Do 3pσ and 4fσ cross in NaF¹⁹⁺?

An electron in ℝ³ has H = −½Δ − 11/r_A − 9/r_B in atomic units, with A and B fixed R apart. In ξ = (r_A+r_B)/R and η = (r_B−r_A)/R, the level 3pσ has axial angular momentum m = 0, one node in ξ and one node in η, and 4fσ has m = 0, no node in ξ and 3 nodes in η (the names are those of the united atom). Are their energies E(R) ever equal?

Bounds are rounded outwards (lower ones down, upper ones up). The column "apart by at least" and the percentage come from the printed bounds.

3pσ starts from charge 20's 3p as −200/9 − (1760/9)R². 2sσ and 3pσ never cross, so at large R they end at −121/8 (n = 2 on A) and −81/8 (n = 2 on B), 3pσ with parabolic numbers n₁ = 1, n₂ = 0. There it is about −81/8 − 11/R + 11/(3R²).
4fσ starts from charge 20's 4f as −25/2 − (55/14)R². 1sσ, 2pσ, 3dσ and 4fσ never cross, so at large R they end at −121/2 (n = 1 on A), −81/2 (n = 1 on B), −121/8 (n = 2 on A) and −81/8 (n = 2 on B), 4fσ with parabolic numbers n₁ = 0, n₂ = 1. There it is about −81/8 − 11/R − 11/(3R²).
These series put 3pσ lower at small R and 4fσ lower at large R.

With E = −2p²/R², 2r_Ar_B(H−E) is the sum of X = −∂(ξ²−1)∂ + p²(ξ²−1) − 20Rξ on ξ > 1 and Y = −∂(1−η²)∂ + p²(1−η²) − 2Rη on |η| < 1. 3pσ pairs X's second eigenvalue α with Y's second β, and 4fσ the lowest with the fourth. As α + β grows with p and vanishes at the level, a level is above a trial energy exactly when its α + β > 0 there. On Laguerre and Legendre series, X and Y are diagonal plus a sum of squares. Dropping the squares beyond a cut gives exact floors under α and β, and zeroing the coefficients beyond it gives ceilings.
At R = 0.8 and p = 2.4, 3pσ has α ≤ −6 and β ≤ 5, so α + β ≤ −1; 4fσ has α ≥ −14.3 and β ≥ 14.9, so α + β ≥ 0.6. So 3pσ < −2(2.4/0.8)² < 4fσ.
At R = 1.3 and p = 3.9, 3pσ has α ≥ −7.6 and β ≥ 8.8, so α + β ≥ 1.2; 4fσ has α ≤ −20.9 and β ≤ 20.2, so α + β ≤ −0.7. So 4fσ < −2(3.9/1.3)² < 3pσ.
Hence they cross between 0.8 and 1.3. At 1.3, cuts at N Laguerre and L Legendre terms give:
N | L | 4fσ | 3pσ | apart by at least | time
3 | 5 | [−23.1, −18.0] | [−17.2, −16.9] | 0.8 | 5 ms
3 | 7 | [−19.37, −19.00] | [−16.95, −16.93] | 2.05 | 6 ms

Bisecting [0.8, 1.3], with cuts that enclose each level to 1/30 of their difference before rounding:
R | 3pσ | 4fσ | lower | N, L (each the larger of the two levels')
1 | [−18.57, −18.55] | [−18.40, −18.39] | 3pσ | 3, 8
1.2 | [−17.5, −17.4] | [−19.1, −19.0] | 4fσ | 3, 8
1.1 | [−17.95, −17.94] | [−18.83, −18.82] | 4fσ | 3, 8
1.05 | [−18.25, −18.23] | [−18.65, −18.64] | 4fσ | 3, 8
1.02 | [−18.427, −18.426] | [−18.502, −18.500] | 4fσ | 4, 8
1.01 | [−18.492, −18.490] | [−18.450, −18.448] | 3pσ | 4, 8
1.015 | [−18.459, −18.458] | [−18.475, −18.474] | 4fσ | 4, 9
1.012 | [−18.479, −18.477] | [−18.460, −18.458] | 3pσ | 4, 9
A crossing lies in [1.012, 1.015], a range of 0.30%. The product RE falls as R grows, by the virial theorem, so the energy there is between 1.015×(−18.459)/1.012 ≥ −18.514 and 1.012×(−18.477)/1.015 ≤ −18.422, using long cuts for 3pσ's floor at 1.015 and its ceiling at 1.012.

There, uncertified, 3pσ has kinetic energy 11.9, ⟨ξ⟩ = 1.53 and ⟨η⟩ = −0.74 in its eigenfunctions of X and Y, and 4fσ has 23.8, 1.25 and −0.06, so the slopes differ by 11.9/1.01 ≈ 12. Both have m = 0, yet the non-crossing rule fails, because α is a further conserved quantity: about −6.62 for 3pσ and −16.9 for 4fσ.

Since RE falls, on a stretch [x, y] the difference 3pσ − 4fσ is at least (y × 3pσ's floor at y − x × 4fσ's ceiling at x)/y:
on [2.23, 2.5], (2.23×16 − 2.5×14.1)/2.5 ≥ 0.172;
on [1.92, 2.23], (1.92×17.1 − 2.23×14.5)/2.23 ≥ 0.222;
on [1.59, 1.92], (1.59×18.3 − 1.92×15.1)/1.92 ≥ 0.0546;
on [1.35, 1.59], (1.35×18.9 − 1.59×15.9)/1.59 ≥ 0.147;
on [1.3, 1.35], (1.3×19 − 1.35×16.8)/1.35 ≥ 1.49.
That excludes a crossing from 1.3 to 2.5.